Four electrons on a ring with a barrier

Four electrons (ħ = m = 1) move in the continuum on a ring of circumference 6, with −3 ≤ x ≤ 3, in the potential v(x) = 2χ[−0.25, 0.25], where χ is 1 on its interval and 0 elsewhere. They have the softened Coulomb repulsion w(r) = 1/√(r² + 0.0625) along the chord r = (6/π)|sin(πΔx/6)|. E is the lowest singlet without flux. What does a flux Φ of half a quantum do?

Bounds, including those on w and one-electron levels, are rounded outwards (lower ones down, upper ones up). Gaps come from the printed numbers.

The lowest one-electron levels are:
Φ | orbital | free wavenumber | energy to first order in v | certified at least
0 | 1 | 0 | 0 + 0.167 | 0.085
0 | 2, 3 | ±(1/3)π | 0.548 + 0.167 ± 0.159 | 0.555, 0.832
0 | 4, 5 | ±(2/3)π | 2.193 + 0.167 ± 0.138 | 2.219, 2.514
½ | 1, 2 | ±(1/6)π | 0.137 + 0.167 ± 0.165 | 0.138, 0.353
½ | 3, 4 | ±(1/2)π | 1.234 + 0.167 ± 0.150 | 1.249, 1.547
Dropping w gives E ≥ 2 × 0.085 + 2 × 0.555 = 1.280, and w ≥ w(6/π) ≥ 0.519 for each of six pairs raises that to 4.394.

A preliminary trial state gives E ≤ 6.93. Bazley's inequality w ≥ P[P(w + c)⁻¹P]⁻¹P − c holds for any projection P and shift c > 0. If P keeps the orbital products with energy under the cutoff 6.93 + 6c, all others stay at or above 6.93, and a finite matrix gives the bound. Projected singly, the pairs in the orbitals (1,1,2,2), even or odd under exchange, would trade means for harmonic means:
pair | number | ⟨w⟩ | 1/⟨1/(w + 0.5)⟩ − 0.5
(1,1) even | 1 | 1.240 | 0.934
(1,2) odd | 3 | 1.149 − 0.500 ≈ 0.649 | 0.621
(1,2) even | 1 | 1.149 + 0.500 ≈ 1.649 | 1.268
(2,2) even | 1 | 1.285 | 0.916
First order is about 1.280 + 1.240 + 3 × 0.649 + 1.649 + 1.285 ≈ 7.401. The cutoff 9.93 keeps 109 singlets and gives 6.805. The best trial state's main configurations in the first eight orbitals have these uncertified weights.
orbitals | energy | in that matrix's lowest state | in the best trial state
(1,1,2,2) | 2 × 0.085 + 2 × 0.555 = 1.280 | 0.8283 | 0.8002
(1,1,3,3) | 2 × 0.085 + 2 × 0.832 = 1.834 | 0.0407 | 0.0510
(1,2,3,4) | 0.085 + 0.555 + 0.832 + 2.219 = 3.691 | 0.0362 | 0.0412
(1,2,2,3) | 0.085 + 2 × 0.555 + 0.832 = 2.027 | 0.0328 | 0.0324
(2,2,3,3) | 2 × 0.555 + 2 × 0.832 = 2.774 | 0.0265 | 0.0271
(1,1,2,4) | 2 × 0.085 + 0.555 + 2.219 = 2.944 | 0.0077 | 0.0083
(1,2,2,5) | 0.085 + 2 × 0.555 + 2.514 = 3.709 | 0.0054 | 0.0067
all others | – | 0.0224 | 0.0331

Rayleigh–Ritz gives upper bounds, and gaps are relative to w's effect, 5.62.
c | cutoff | states | lower | upper | gap | time
0.5 | 9.93 | 109 | 6.80 | 6.93 | 2.3% | 80 ms
1.5 | 15.93 | 314 | 6.867 | 6.902 | 0.62% | 0.14 s
3 | 24.93 | 794 | 6.886 | 6.898 | 0.21% | 0.42 s
At the fixed cutoff 15.93, c = 0.075 gives 6.841, c = 0.75 gives 6.857, c = 1.5 gives 6.867 and c = 1.65 gives only the omitted states' 15.93 − 6 × 1.65 = 6.03. Altogether 6.886 ≤ E ≤ 6.898.

The same method encloses the other states.
state | bound without w | main orbitals and weight | lower | upper | minus E
lowest triplet at Φ = 0 | 1.557 | (1,1,2,3), 91% | 6.8645 | 6.8739 | [−0.0335, −0.0121]
lowest quintet at Φ = 0 | 3.691 | (1,2,3,4), 99% | 8.22823 | 8.22892 | [1.33023, 1.34292]
lowest singlet at Φ = ½ | 0.982 | (1,1,2,2), 88% | 6.515 | 6.527 | [−0.383, −0.359]
lowest triplet at Φ = ½ | 1.878 | (1,1,2,3), 88% | 7.2030 | 7.2127 | [0.3050, 0.3267]
lowest quintet at Φ = ½ | 3.287 | (1,2,3,4), 99% | 7.83740 | 7.83813 | [0.93940, 0.95213]
The flux lowers the ground state by between 0.3375 and 0.3589. The ground state is a triplet at Φ = 0 and a singlet at Φ = ½.

Other repulsions give:
w | ground state at Φ = 0 | at Φ = ½ | shift
0.1/√(r² + 0.0625) | singlet [1.88611, 1.88674] | singlet [1.57482, 1.57543] | [−0.31192, −0.31068]
0.25/√(r² + 0.0625) | singlet [2.7702, 2.7733] | singlet [2.4402, 2.4430] | [−0.3331, −0.3272]
0.5/√(r² + 0.0625) | singlet [4.1911, 4.1992] | singlet [3.8394, 3.8469] | [−0.3598, −0.3442]
1.5/√(r² + 0.0625) | triplet [9.329, 9.360] | singlet [9.057, 9.080] | [−0.303, −0.249]